An image state outside a metal

The image charge is 1, and its plane lies β = 0.5 behind the wall, so v = 0.25/(z + 0.5). In atomic units H = −½ d²/dz² + V on the continuum z > 0, with a hard wall at 0 and V = −v. Enclose E, the third level.

Bounds are rounded outwards (lower ones down, upper ones up), and coefficients so as to lower each tangent and raise the parabola. Gaps and percentages come from the printed numbers.

Near 0, v ≈ 0.5 − z, and far out v ≈ 0.25/z − 0.125/z². Since V ≥ −0.25/z, the Coulomb level with two nodes, n = 3, gives E ≥ −0.25²/(2·3²) = −1/288. V is convex in 1/z, so it lies above its tangent at z = 37, −0.000089 − 0.2434/z. Hence E ≥ −0.000089 − 0.2434²/(2·3²) ≥ −0.003381. V is concave in z², so it lies below the parabola −0.003107 + 0.00000007174z² that touches at z = 120. Its frequency is ω = √0.00000014348, so E ≤ −0.003107 + 5.5ω ≤ −0.001023.

Some values, each from the unrounded v:
z | z·v | V | tangent | parabola
2 | 0.200 | −0.100 | −0.122 | −0.00311
6 | 0.231 | −0.0385 | −0.0407 | −0.00310
10 | 0.238 | −0.0238 | −0.0244 | −0.00310
30 | 0.246 | −0.00820 | −0.00820 | −0.00304
40 | 0.247 | −0.00617 | −0.00617 | −0.00299
60 | 0.248 | −0.00413 | −0.00415 | −0.00285
90 | 0.249 | −0.00276 | −0.00279 | −0.00253
100 | 0.249 | −0.00249 | −0.00252 | −0.00239
300 | 0.250 | −8.32e-4 | −9.00e-4 | 0.00335

Temple's E ≥ ⟨H⟩ − variance/(ρ − ⟨H⟩) needs a floor ρ under all but three levels. The tangent at z = 63, with n = 4, gives −0.000032 − 0.2461²/(2·4²) ≥ −0.001925. That is used as ρ.

Lehmann's and Ritz's bounds from z (1 + αz)exp(−αz), with a geometric sequence of α chosen afresh in each row. The moments (uncertified) are Ritz's, and the variance is that of the mixture with the highest Temple bound. Gaps are relative to the binding at the best upper bound.
functions | first α | ratio | ⟨z⟩ | ⟨v⟩ | variance | lower | upper | gap/binding | seconds, given the α
3 | 0.039 | 2 | 82.6 | 0.00378 | 9.0e-7 | −0.0039 | −0.0027 | 0.38 | 0.01
4 | 0.04 | 1.5 | 61.9 | 0.00530 | 5.0e-7 | −0.00345 | −0.00302 | 0.14 | 0.02
5 | 0.05 | 2 | 63.0 | 0.00582 | 2.0e-7 | −0.00328 | −0.00309 | 0.061 | 0.02
7 | 0.06 | 1.5 | 60.8 | 0.00592 | 1.3e-7 | −0.003212 | −0.003119 | 0.030 | 0.02
10 | 0.04 | 1.5 | 59.7 | 0.00599 | 4.4e-9 | −0.0031265 | −0.0031232 | 0.0011 | 0.03
14 | 0.06 | 1.3 | 59.5 | 0.00600 | 5.3e-10 | −0.00312377 | −0.00312348 | 9.3e-5 | 0.04
19 | 0.04 | 1.3 | 59.5 | 0.00600 | 3.1e-13 | −0.00312351406 | −0.00312351383 | 7.4e-8 | 0.07

So −0.00312351406 ≤ E ≤ −0.00312351383. Half of the variance comes from z < 29 with three functions, and from z < 130 with 19. Relative to the binding energy, the earlier lower bounds fall short of the best upper one by 11% (Coulomb) and 8.2% (tangent). The state is bound by about 85.0 meV, 3.1 nm above the wall on average.

Some low levels:
level | tangent | parabola | lower | upper
1 | −0.02551 | −0.01255 | −0.0231667 | −0.0231655
2 | −0.00738 | −0.00249 | −0.0066811 | −0.0066809
3 | −0.003381 | −0.001023 | −0.0031236 | −0.0031235
4 | −0.001925 | −0.000552 | −0.0018036 | −0.0018029
The first two levels' upper bounds give binding energies in the ratio 3.5, against 4 for 1/z.